Order of two Bloch levels at L in a face-centred cubic lattice with space group F432

A particle in the infinite continuum has H = −∇² + V, with

V = −5 C₁ + C₂
C₁ = cos x cos y cos z
C₂ = sin 5x sin 3y sin z − sin 5x sin y sin 3z + cyclic

Lengths are in units of a/2π and energies of (2πħ/a)²/2m, for a cube of side a. Reciprocal vectors G = (h, j, l) have integer entries that are all even or all odd, and |G|² = h² + j² + l².

At Bloch vector k = (1/2, 1/2, 1/2), sector A is even under (x, y, z) → (−x, −z, −y) and (−y, −x, −z). Sector B is odd under (−x, −z, −y) and (−y, −x, −z). Bound their lowest levels, E_A and E_B, and Δ = E_B − E_A. “+ cyclic” adds the two images, under x → y → z → x, of all the terms before it in its sum.

Bounds are rounded outwards (lower ones down, upper ones up), and each term in a sum's upper bound is rounded up. Percentages, and bounds on Δ for this V, come from the printed numbers.

Term by term V ≥ −(5×1 + 1×6) = −11, and subdividing the cell proves V ≥ v = −5.01.

Sector A has symmetrized waves of kinetic energy 0.75, 2.75, 4.75, …, of which twelve are needed.

function | kinetic energy t | mean square
f₁ = cos(x/2 + y/2 + z/2) | 0.75 | 1/2
f₂ = cos(3x/2 − y/2 − z/2) + cyclic | 2.75 | 3/2
f₃ = cos(3x/2 + 3y/2 − z/2) + cyclic | 4.75 | 3/2
f₄ = cos(3x/2 + 3y/2 + 3z/2) | 6.75 | 1/2
f₅ = sin(9x/2 + 5y/2 + z/2) − sin(9x/2 + y/2 + 5z/2) + cyclic | 26.75 | 3
f₆ = sin(9x/2 + 5y/2 − 3z/2) − sin(9x/2 − 3y/2 + 5z/2) + cyclic | 28.75 | 3
f₇ = sin(9x/2 − 7y/2 + z/2) − sin(9x/2 + y/2 − 7z/2) + cyclic | 32.75 | 3
f₈ = sin(9x/2 − 7y/2 − 3z/2) − sin(9x/2 − 3y/2 − 7z/2) + cyclic | 34.75 | 3
f₉ = sin(11x/2 − 5y/2 − z/2) − sin(11x/2 − y/2 − 5z/2) + cyclic | 36.75 | 3
f₁₀ = sin(11x/2 − 5y/2 + 3z/2) − sin(11x/2 + 3y/2 − 5z/2) + cyclic | 38.75 | 3
f₁₁ = sin(11x/2 + 7y/2 − z/2) − sin(11x/2 − y/2 + 7z/2) + cyclic | 42.75 | 3
f₁₂ = sin(11x/2 + 7y/2 + 3z/2) − sin(11x/2 + 3y/2 + 7z/2) + cyclic | 44.75 | 3

C₁f₁ = (1/8) f₁ + (1/8) f₂ + (1/8) f₃ + (1/8) f₄
C₂f₁ = −(1/8) f₅ + (1/8) f₆ + (1/8) f₇ − (1/8) f₈ − (1/8) f₉ + (1/8) f₁₀ + (1/8) f₁₁ − (1/8) f₁₂
Vf₁ = −0.625 f₁ − 0.625 f₂ − 0.625 f₃ − 0.625 f₄ − 0.125 f₅ + 0.125 f₆ + 0.125 f₇ − 0.125 f₈ − 0.125 f₉ + 0.125 f₁₀ + 0.125 f₁₁ − 0.125 f₁₂

So f₁ has energy θ = 0.75 − 0.625 = 0.125, and squared couplings (after normalization) w₂ = 0.625²×3 = 1.171875, w₃ = 0.625²×3 = 1.171875, w₄ = 0.625² = 0.390625, w₅ = 0.125²×6 = 0.09375, w₆ = 0.125²×6 = 0.09375, w₇ = 0.125²×6 = 0.09375, w₈ = 0.125²×6 = 0.09375, w₉ = 0.125²×6 = 0.09375, w₁₀ = 0.125²×6 = 0.09375, w₁₁ = 0.125²×6 = 0.09375 and w₁₂ = 0.125²×6 = 0.09375. W = V − v is nonnegative with mean 4.385 in f₁, so Cauchy–Schwarz gives W ≥ |Wf₁⟩⟨Wf₁|/⟨f₁, Wf₁⟩ (Aronszajn). This rank-one term lifts the lowest level of −∇² + v from −4.26 to at least E, for any E between that and the next level, −2.26, at which Σ w/(t + v − E) ≤ 4.385²/(E + 4.26) − 4.385. At E = −2.47 the left side is 1.171875/0.21 + 1.171875/2.21 + 0.390625/4.21 + 0.09375/24.21 + 0.09375/26.21 + 0.09375/30.21 + 0.09375/32.21 + 0.09375/34.21 + 0.09375/36.21 + 0.09375/40.21 + 0.09375/42.21 ≤ 5.581 + 0.531 + 0.093 + 0.004 + 0.004 + 0.004 + 0.003 + 0.003 + 0.003 + 0.003 + 0.003 = 6.232 and the right is at least 6.357, so E_A ≥ −2.47. V averages −1.25 in f₂, so f₁ + u f₂ has energy (0.125 − 3.75 u + 4.5 u²)/(1 + 3 u²), and u = 0.32 gives E_A ≤ −0.46.

Sector B starts at t = 0.75, 2.75, 4.75, …, of which twelve are needed.

function | t | mean square
g₁ = sin(x/2 + y/2 + z/2) | 0.75 | 1/2
g₂ = sin(3x/2 − y/2 − z/2) + cyclic | 2.75 | 3/2
g₃ = sin(3x/2 + 3y/2 − z/2) + cyclic | 4.75 | 3/2
g₄ = sin(3x/2 + 3y/2 + 3z/2) | 6.75 | 1/2
g₅ = cos(9x/2 + 5y/2 + z/2) − cos(9x/2 + y/2 + 5z/2) + cyclic | 26.75 | 3
g₆ = cos(9x/2 + 5y/2 − 3z/2) − cos(9x/2 − 3y/2 + 5z/2) + cyclic | 28.75 | 3
g₇ = cos(9x/2 − 7y/2 + z/2) − cos(9x/2 + y/2 − 7z/2) + cyclic | 32.75 | 3
g₈ = cos(9x/2 − 7y/2 − 3z/2) − cos(9x/2 − 3y/2 − 7z/2) + cyclic | 34.75 | 3
g₉ = cos(11x/2 − 5y/2 − z/2) − cos(11x/2 − y/2 − 5z/2) + cyclic | 36.75 | 3
g₁₀ = cos(11x/2 − 5y/2 + 3z/2) − cos(11x/2 + 3y/2 − 5z/2) + cyclic | 38.75 | 3
g₁₁ = cos(11x/2 + 7y/2 − z/2) − cos(11x/2 − y/2 + 7z/2) + cyclic | 42.75 | 3
g₁₂ = cos(11x/2 + 7y/2 + 3z/2) − cos(11x/2 + 3y/2 + 7z/2) + cyclic | 44.75 | 3

C₁g₁ = −(1/8) g₁ + (1/8) g₂ + (1/8) g₃ + (1/8) g₄
C₂g₁ = −(1/8) g₅ + (1/8) g₆ + (1/8) g₇ − (1/8) g₈ + (1/8) g₉ − (1/8) g₁₀ − (1/8) g₁₁ + (1/8) g₁₂
Vg₁ = 0.625 g₁ − 0.625 g₂ − 0.625 g₃ − 0.625 g₄ − 0.125 g₅ + 0.125 g₆ + 0.125 g₇ − 0.125 g₈ + 0.125 g₉ − 0.125 g₁₀ − 0.125 g₁₁ + 0.125 g₁₂

Here θ = 0.75 + 0.625 = 1.375, and w₂ = 0.625²×3 = 1.171875, w₃ = 0.625²×3 = 1.171875, w₄ = 0.625² = 0.390625, w₅ = 0.125²×6 = 0.09375, w₆ = 0.125²×6 = 0.09375, w₇ = 0.125²×6 = 0.09375, w₈ = 0.125²×6 = 0.09375, w₉ = 0.125²×6 = 0.09375, w₁₀ = 0.125²×6 = 0.09375, w₁₁ = 0.125²×6 = 0.09375 and w₁₂ = 0.125²×6 = 0.09375. Now W has mean 5.635, and E = −2.38 lies between −4.26 and −2.26. The sum is 1.171875/0.12 + 1.171875/2.12 + 0.390625/4.12 + 0.09375/24.12 + 0.09375/26.12 + 0.09375/30.12 + 0.09375/32.12 + 0.09375/34.12 + 0.09375/36.12 + 0.09375/40.12 + 0.09375/42.12 ≤ 9.766 + 0.553 + 0.095 + 0.004 + 0.004 + 0.004 + 0.003 + 0.003 + 0.003 + 0.003 + 0.003 = 10.441, against 5.635²/1.88 − 5.635 ≥ 11.255, so E_B ≥ −2.38. V averages 1.25 in g₂, so g₁ + u g₂ has energy (1.375 − 3.75 u + 12 u²)/(1 + 3 u²), and u = 0.21 gives E_B ≤ 0.99.

So far −1.92 ≤ Δ ≤ 3.46, which leaves the order open. Now let P project on a sector's n functions of least kinetic energy, listed above or not. Ritz's upper bound ignores the rest. Schur's lower bound keeps the couplings to them, but lowers V to −5.01 among them. Aronszajn's lowers W = V + 5.01 ≥ 0 to WP(PWP)⁻¹PW, and also bounds the second level, which Temple's inequality needs.

sector | n | Ritz (upper) | Schur | Aronszajn | Temple | (upper − best lower)/splitting | time
A | 1 | 0.13 | −2.77 | −2.47 | no bound | 166% | 5 ms
A | 3 | −0.75 | −1.11 | −1.04 | −1.52 | 19% | 5 ms
A | 7 | −0.894 | −0.937 | −0.934 | −1.096 | 2.6% | 7 ms
A | 17 | −0.9161 | −0.9252 | −0.9251 | −1.0185 | 0.58% | 11 ms
A | 40 | −0.9201 | −0.9245 | −0.9244 | −0.9792 | 0.28% | 21 ms
A | 94 | −0.923919 | −0.923964 | −0.923964 | −0.924958 | 0.0029% | 64 ms
A | 180 | −0.92395996 | −0.92396096 | −0.92396097 | −0.92400038 | 6.4×10⁻⁵% | 0.2 s
B | 1 | 1.38 | −2.61 | −2.38 | no bound | 241% | 4 ms
B | 3 | 0.81 | 0.28 | 0.37 | −1.31 | 28% | 5 ms
B | 7 | 0.676 | 0.627 | 0.628 | 0.340 | 3.1% | 7 ms
B | 17 | 0.663 | 0.635 | 0.635 | 0.395 | 1.8% | 10 ms
B | 40 | 0.649 | 0.637 | 0.638 | 0.518 | 0.70% | 21 ms
B | 94 | 0.639372 | 0.639295 | 0.639296 | 0.637703 | 0.0049% | 77 ms
B | 180 | 0.6393039 | 0.6393007 | 0.6393007 | 0.6391854 | 0.00020% | 0.2 s

Hence 1.56326066 ≤ Δ ≤ 1.56326486, and A is lower. Among all the levels at this k (uncertified), E_A is band 1 and E_B is band 2.

First-order perturbation theory gives Δ = 1.25. Second order gives 0.125 − 1.171875/2 − 1.171875/4 − 0.390625/6 − 0.09375/26 − 0.09375/28 − 0.09375/32 − 0.09375/34 − 0.09375/36 − 0.09375/38 − 0.09375/42 − 0.09375/44 ≈ −0.841 for A, which is provably too high, by about 5.3% of |Δ|. For B it gives 1.375 − 1.171875/2 − 1.171875/4 − 0.390625/6 − 0.09375/26 − 0.09375/28 − 0.09375/32 − 0.09375/34 − 0.09375/36 − 0.09375/38 − 0.09375/42 − 0.09375/44 ≈ 0.409, which is provably too low, by about 15% of |Δ|.

With λV in place of V, second order predicts Δ ≈ 1.25 λ.

λ | predicted | certified Δ
−1 | −1.25 | [−1.57, −1.56]
0.25 | 0.313 | [0.321, 0.322]
0.5 | 0.625 | [0.687, 0.688]
1 | 1.25 | [1.56, 1.57]
2 | 2.50 | [3.26, 3.27]
4 | 5.00 | [5.40, 5.41]